Choosing moments to bound the energy of a C₁₄H₁₄ non-Kekulé diradical with one hexagon in the Hubbard model

The molecule is C₁₄H₁₄, with the SMILES [CH2]C=Cc1cccc(C=C)c1C([CH2])=C. Its 14 carbons, numbered in that order, have one π orbital each, and the 14 bonds are 1–2–…–10, 11–12–13, 4–11, 8–11 and 12–14. The Hamiltonian is H = −t Σ hᵢⱼ + U Σ nᵢ↑nᵢ↓, where hᵢⱼ = Σσ (c†ᵢσ cⱼσ + h.c.) hops along a bond. Here t = 1 and U = 2, so energies are in units of t.

E₀ is the lowest energy of this finite lattice model with 14 π electrons. Which of 10 families of constraints raise a lower bound on it most?

Bounds are rounded outwards (lower ones down, upper ones up). Unless stated otherwise, gaps and percentages come from the printed numbers.

The Hückel levels are ±2.363, ±1.691, ±1.618, ±1.312, ±0.915, ±0.618 and 0 (twice), so 14 free electrons leave an open shell, with two in the two orbitals at 0, at a total of −17.03. With the interaction, the best determinant found, with Sᶻ = 1, gives E₀ ≤ −10.65196, and a matrix-product state of bond dimension 200 gives E₀ ≤ −11.47334. Their difference, 0.82138, serves as the correlation energy.

A ground state makes the matrix ⟨A†B⟩ positive semidefinite for A, B in any list of operators, and has ⟨A†(Σnᵢ − 14)⟩ = 0, so the least ⟨H⟩ under these conditions is a lower bound. The first list has 1, cᵢσ, nᵢ, nᵢ↑nᵢ↓, cᵢ↑cᵢ↓, the spins Sᵢ and their adjoints. Averaging over spin rotations, particle–hole conjugation and the symmetry (13↔14) leaves 371 unknown moments, and the bound is −17.03328, which up to rounding is no better than dropping the interaction. No state has the optimal moments found. They make atom 9 empty, single and double with probabilities p₀ = 0.000, p₁ = 1.000 and p₂ = 0.000, for which Cauchy–Schwarz limits √(⟨h₈₉⟩² + ⟨h₉,₁₀⟩²) to √(8p₁)(√p₀ + √p₂) = 0.00, yet they have √(0.829² + 1.813²) = 1.99.

At atom 4 the equations of motion are
  [c₄↑, H] = −c₃↑ − c₅↑ − c₁₁↑ + 2n₄↓c₄↑,
  [n₄↓c₄↑, H] = 2n₄↓c₄↑ − (n₄↓c₃↑ − S⁻₄c₃↓ + c†₃↓c₄↑c₄↓) − (n₄↓c₅↑ − S⁻₄c₅↓ + c†₅↓c₄↑c₄↓) − (n₄↓c₁₁↑ − S⁻₄c₁₁↓ + c†₁₁↓c₄↑c₄↓).
They suggest some of these 10 candidates, each taken together with adjoints, spin-rotated images and i ↔ j:
- Hubbard operators: nᵢ↓cᵢ↑ on the 14 atoms
- bond hops: c†ᵢσ cⱼσ′ on the 14 bonds
- spin-dressed electrons: Sᶻᵢcⱼ↑ + S⁻ᵢcⱼ↓ on the 14 bonds
- pair-dressed holes: c†ⱼ↓cᵢ↑cᵢ↓ on the 14 bonds
- exchange operators: Sᵢ·Sⱼ on the 14 bonds
- spin twists: Sᵢ×Sⱼ on the 14 bonds
- distant charge dressings: nᵢcₖ↑ on the 18 pairs i, k two bonds apart
- distant pair dressings: c†ₖ↓cᵢ↑cᵢ↓ on the 18 pairs i, k two bonds apart
- two-site density matrices: ρ ⪰ 0 on the 14 bonds
- three-site density matrices: ρ ⪰ 0 on the 18 connected triples

Each round tries every candidate left. The table gives the share of the remaining gap that it closes, and the best is kept. A row ends when its family is kept, and too large means over 3500 moments. Nothing tried in round 6 reaches 2%, so we stop there. Figures for sets whose bounds aren't printed use unrounded values.

candidate | round 1 | round 2 | round 3 | round 4 | round 5 | round 6
Hubbard operators | 86%
bond hops | 79% | 4% | 10% | 6% | 3% | too large
spin-dressed electrons | 0% | 60%
pair-dressed holes | 49% | 9% | 3% | 16%
exchange operators | 0% | 0% | 0% | 0% | 0% | 0%
spin twists | 0% | 0% | 4% | 0% | 0% | 0%
distant charge dressings | 0% | 11% | 6% | 6% | 9% | too large
distant pair dressings | 0% | 7% | 3% | 7% | 12%
two-site density matrices | 34% | 0% | 0% | 0% | 0% | 0%
three-site density matrices | 69% | 29% | 27%

round | added | moments | largest block | seconds for the kept set | E₀ ≥ | gap/correlation energy
1 | Hubbard operators | 486 | 26 | 0.3 | −12.22703 | 92%
2 | spin-dressed electrons | 915 | 52 | 0.8 | −11.77845 | 37%
3 | three-site density matrices | 1398 | 52 | 3.7 | −11.69594 | 27%
4 | pair-dressed holes | 1992 | 78 | 7.6 | −11.65952 | 23%
5 | distant pair dressings | 3240 | 111 | 23 | −11.63629 | 20%

The spin-dressed electrons work together with the Hubbard operators: they raise the bound by under 0.001 in round 1, but by 0.44858 in round 2. Once the Hubbard operators are in, the gain from bond hops falls from 4.417 to 0.034. Leaving one family out of the final set multiplies its gap by 2.8 (Hubbard operators), 2.1 (spin-dressed electrons), 1.49 (three-site density matrices), 1.27 (pair-dressed holes) and 1.14 (distant pair dressings).

Here are some uncertified moments of the optima found, beside the symmetry-averaged trial state's. Spin correlations are left out where the energy needn't fix them yet.

moment | round 1 | round 2 | round 5 | trial state
⟨n₁↑n₁↓⟩ | 0.097 | 0.114 | 0.122 | 0.124
⟨n₂↑n₂↓⟩ | 0.160 | 0.162 | 0.170 | 0.173
⟨n₃↑n₃↓⟩ | 0.116 | 0.139 | 0.148 | 0.151
⟨n₄↑n₄↓⟩ | 0.167 | 0.179 | 0.185 | 0.195
⟨n₅↑n₅↓⟩ | 0.139 | 0.160 | 0.164 | 0.177
⟨h₁₂⟩ | 1.436 | 1.407 | 1.411 | 1.411
⟨h₂₃⟩ | 1.133 | 1.122 | 1.122 | 1.125
⟨h₃₄⟩ | 1.024 | 1.010 | 1.021 | 0.954
⟨h₄₅⟩ | 1.064 | 1.074 | 1.075 | 1.098
⟨h₄,₁₁⟩ | 0.996 | 1.008 | 1.006 | 1.045
⟨S₁·S₂⟩ | – | −0.365 | −0.350 | −0.347
⟨S₂·S₃⟩ | – | −0.252 | −0.221 | −0.217
⟨S₃·S₄⟩ | – | −0.193 | −0.178 | −0.145
⟨S₄·S₅⟩ | – | −0.201 | −0.181 | −0.179

The mean occupations per one-electron orbital, each rounded on its own, are:

level | round 1 | round 2 | round 5 | trial state
−2.363 | 1.978 | 1.967 | 1.968 | 1.966
−1.691 | 1.959 | 1.948 | 1.947 | 1.946
−1.618 | 1.955 | 1.942 | 1.941 | 1.941
−1.312 | 1.934 | 1.930 | 1.931 | 1.930
−0.915 | 1.877 | 1.894 | 1.902 | 1.909
−0.618 | 1.777 | 1.849 | 1.865 | 1.885
0.000 | 1.000 | 1.000 | 1.000 | 1.000
0.618 | 0.223 | 0.151 | 0.135 | 0.115
0.915 | 0.122 | 0.106 | 0.098 | 0.091
1.312 | 0.066 | 0.070 | 0.069 | 0.070
1.618 | 0.045 | 0.058 | 0.059 | 0.059
1.691 | 0.041 | 0.053 | 0.053 | 0.054
2.363 | 0.022 | 0.033 | 0.032 | 0.034

With the multipliers checked in interval arithmetic, the families kept give −11.63629 ≤ E₀ ≤ −11.47334. For other values of U, here is the bracket with the first list and Hubbard operators, and the share of it that one more family closes.

U | 1 | 4 | 8 | 16
E₀ ≤ | −13.645 | −7.877 | −4.484 | −2.333
E₀ ≥ | −14.347 | −9.226 | −5.944 | −3.328
bond hops | 1% | 7% | 5% | 3%
spin-dressed electrons | 31% | 55% | 55% | 57%
pair-dressed holes | 5% | 7% | 5% | 2%
exchange operators | 0% | 0% | 0% | 0%
spin twists | 0% | 0% | 0% | 0%
distant charge dressings | 9% | 5% | 1% | 0.3%
distant pair dressings | 7% | 2% | 1% | 0.1%
two-site density matrices | 0% | 0% | 0% | 0%
three-site density matrices | 15% | 31% | 36% | 42%